The best order of 4 unequal parallel dipoles in a linear harmonic trap

4 classical particles move on the x axis: 1 of kind A (moment q = 1, trap energy 0.5x²), 2 of kind B (moment q = 3, trap energy 0.5x²) and 1 of kind C (moment q = 6, trap energy 0.5x²). A pair at distance r adds qq′/r³. Find the order in the ground state, and enclose its energy E₀.

Bounds, including the cost of other orders, are rounded outwards (lower ones down, upper ones up), and the closest rival's energy down and its slack up. Percentages come from the printed bounds.

Clusters first. Write each trap energy as kx²/2. The k total 4, so Lagrange's identity bounds the trap energy below by Σ_pairs kk′r²/8, and each pair can be minimized alone.
pair | number | energy | best r | minimum
AB | 2 | (1/8)r² + 3/r³ | 2.048 | 0.8735
AC | 1 | (1/8)r² + 6/r³ | 2.352 | 1.1526
BB | 1 | (1/8)r² + 9/r³ | 2.551 | 1.3556
BC | 2 | (1/8)r² + 18/r³ | 2.93 | 1.7887
So E₀ ≥ 7.83. The sum of a triple's three such pair energies has the minimum (certified as below) BAB 3.618 (×1), BAC 4.288 (×2), BBC 6.271 (×1). Each pair lies in 2 triples, and dividing the total by 2 gives E₀ ≥ 9.23.

In a fixed order each pair energy is convex in x′ − x, so it lies above its tangent at trial positions, a constant force 3qq′/r⁴. The particles then decouple. With G the net force on one from the others, minimizing kx²/2 − Gx gives E ≥ E_trial − Σ (kx − G)²/(2k) for that whole order. Take BBAC at −2.51, −0.67, 0.71, 2.48. For each later particle, a row gives the distance, the pair energy and the force on that particle.
B₁ | 1.84, 1.4447, 2.356 | 3.22, 0.0899, 0.084 | 4.99, 0.1449, 0.087
B₂ | 1.38, 1.1415, 2.482 | 3.15, 0.5759, 0.548
A₃ | 1.77, 1.082, 1.834
particle | G | kx | slack
B₁ | −2.527 | −2.51 | 0.00014
B₂ | −0.674 | −0.67 | 8.0×10⁻⁶
A₃ | 0.732 | 0.71 | 0.00024
C₄ | 2.469 | 2.48 | 6.1×10⁻⁵
The rows' pair energies sum to 1.6795 + 1.7174 + 1.082, and the trap adds 6.7018. The minimum for BBAC is therefore in [11.1802, 11.1807].

trial for BBAC | lower | upper | gap/E₀
equal spacing 1.7 from −2.55, matched to the equilibrium | 6.0 | 11.6 | 50%
equilibrium rounded to 0.1 | 11.05 | 11.20 | 1.3%
equilibrium rounded to 0.01 | 11.18020 | 11.18064 | 0.0039%
equilibrium rounded to 0.001 | 11.18045 | 11.18060 | 0.0013%
Measured from the final upper bound, the cluster bounds leave 30% and 17%.

The closest rival, BABC, taken at −2.34, −0.85, 0.51, 2.68, has the unbalanced forces 0.02, −0.071, 0.095, −0.044, so it can't go below its energy less its slack, 11.348 − 0.009 = 11.339. Certifying all 6 orders (up to reflection) at their equilibria, in interval arithmetic, took 0.01 s.
rank | order | spacings | E, at least
1 | BBAC | 1.84, 1.38, 1.77 | 11.18058
2 | BABC | 1.49, 1.37, 2.16 | 11.348
3 | BACB | 1.49, 1.60, 2.12 | 12.46
4 | ABBC | 1.40, 1.71, 2.15 | 12.87
5 | ACBB | 1.62, 2.00, 1.81 | 13.96
6 | ABCB | 1.39, 1.98, 2.09 | 14.21
The first equilibrium's energy is at most 11.18059. So 11.18058 ≤ E₀ ≤ 11.18059, and the ground state is BBAC. Any inequivalent order costs at least 0.16 more, about 1.4% of E₀.